Driven two-mode Jaynes–Cummings model: lowest level of a sector

A doublet (σz = ±1, σ₊ = σ₋† = |↑⟩⟨↓|) couples to untruncated oscillators a and b. In units of a's quantum,
H = a†a + b†b + σz + 0.25(abσ₊ + a†b†σ₋) + (σ₊ + σ₋).
Enclose the lowest energy E among the states that H connects to |0,0,↓⟩ (no quanta in a, none in b).

Bounds are rounded outwards (lower ones down, upper ones up). Gaps, misses and percentage errors come from the printed numbers.

abσ₊ annihilates |0,0,↓⟩, and σ₊ and a†b†σ₋ alternately generate |0,0,↓⟩, |0,0,↑⟩, |1,1,↓⟩, |1,1,↑⟩, |2,2,↓⟩, …. In this chain d(n) = ⟨n|H|n⟩ and β(n) = ⟨n−1|H|n⟩², counting sites from 0.
|j,j,↓⟩: d(2j) = j + j − 1 = 2j − 1, β(2j) = 0.0625j².
|j,j,↑⟩: d(2j+1) = j + j + 1 = 2j + 1, β(2j+1) = 1.
Thus d = −1, 1, 1, 3, 3, 5, 5, 7, … and β = 0, 1, 0.0625, 1, 0.25, 1, 0.5625, 1, ….

For any weight q > 0, a link can lower the energy by at most qψ(n)² + (β/q)ψ(n−1)², by a completed square. So H ≥ diag R, with R(n) = d(n) − q(n) − β(n+1)/q(n+1) and q(0) = 0. The weights q(2j) = 2j and q(2j+1) = 2 give
R(2j) = 2j − 1 − 2j − 0.5 = −1.5,
R(2j+1) = 2j + 1 − 2 − 0.03125(j+1) = 1.96875j − 1.03125.
So R = −1.5, −1.03125, −1.5, 0.9375, −1.5, … and E ≥ R(0) = −1.5.

Now keep sites 0 to 3 exact. For the tail, q(2j) = 1.25j and q(2j+1) = 4 give
R(2j) = 2j − 1 − 1.25j − 0.25 = 0.75j − 1.25,
R(2j+1) = 2j + 1 − 4 − 0.05(j+1) = 1.95j − 3.05.
Beyond site 3, R(n) ≥ R(4) = 0.25 ≥ x = −1.42, so there the pivots of H − x, eliminated inwards by p(n) = d(n) − x − β(n+1)/p(n+1), are at least q(n). From q(4) = 2.5, rounding down:
p(3): 4.42 − 0.25/2.5 → 4.32
p(2): 2.42 − 1/4.32 → 2.188
p(1): 2.42 − 0.0625/2.188 → 2.391
p(0): 0.42 − 1/2.391 → 0.001
All are positive, so E ≥ −1.42. The state ψ = (20, −8, 1) has Σψ² = 465 and Σdψ² = −400 + 64 + 1 = −335, and the links subtract 2(160√1 + 8√0.0625) ≥ 324, so ⟨H⟩ ≤ (−335 − 324)/465 ≤ −1.417.

The coupling lowers the level by S = d(0) − E ≈ 0.418. Each row is a separate certificate, whose pivots keep more digits than the worked ones.
last site kept | lower (pivots) | upper (chain cut there) | gap/S | time
1 | −1.4217 | −1.4142 | 0.018 | 3 ms
2 | −1.41848 | −1.41802 | 0.0011 | 2 ms
3 | −1.418436 | −1.418425 | 2.6e-5 | 2 ms
4 | −1.41843119 | −1.41843083 | 8.6e-7 | 3 ms
5 | −1.4184310553 | −1.4184310499 | 1.3e-8 | 3 ms

The bound −1.5 misses by 20% of S, of which 86% is ⟨R⟩ − R(0) and 14% the dropped squares. Uncertified, ⟨a†a⟩ ≈ 0.00204, ⟨b†b⟩ ≈ 0.00204 and ⟨σz⟩ ≈ −0.702.

Second-order perturbation theory about site 0 gives −1 − 1/2 ≈ −1.500, which is too low by 20% of S. Fourth order adds (1/2²)(1/2 − 0.0625/2) ≈ 0.117, and the sum, −1.383, is too high by 8.5% of S.

With the couplings scaled by λ, new round weights, and the miss and S taken from each row's upper bound:
λ | bound from the least R | E | its miss/S
0.25 | −1.031250 | [−1.030806, −1.030805] | 1.4%
0.5 | −1.12500 | [−1.11844, −1.11843] | 5.5%
1.5 | −1.9000 | [−1.8164, −1.8163] | 10%
2 | −2.3250 | [−2.2645, −2.2644] | 4.8%
3 | −3.375 | [−3.236, −3.235] | 6.3%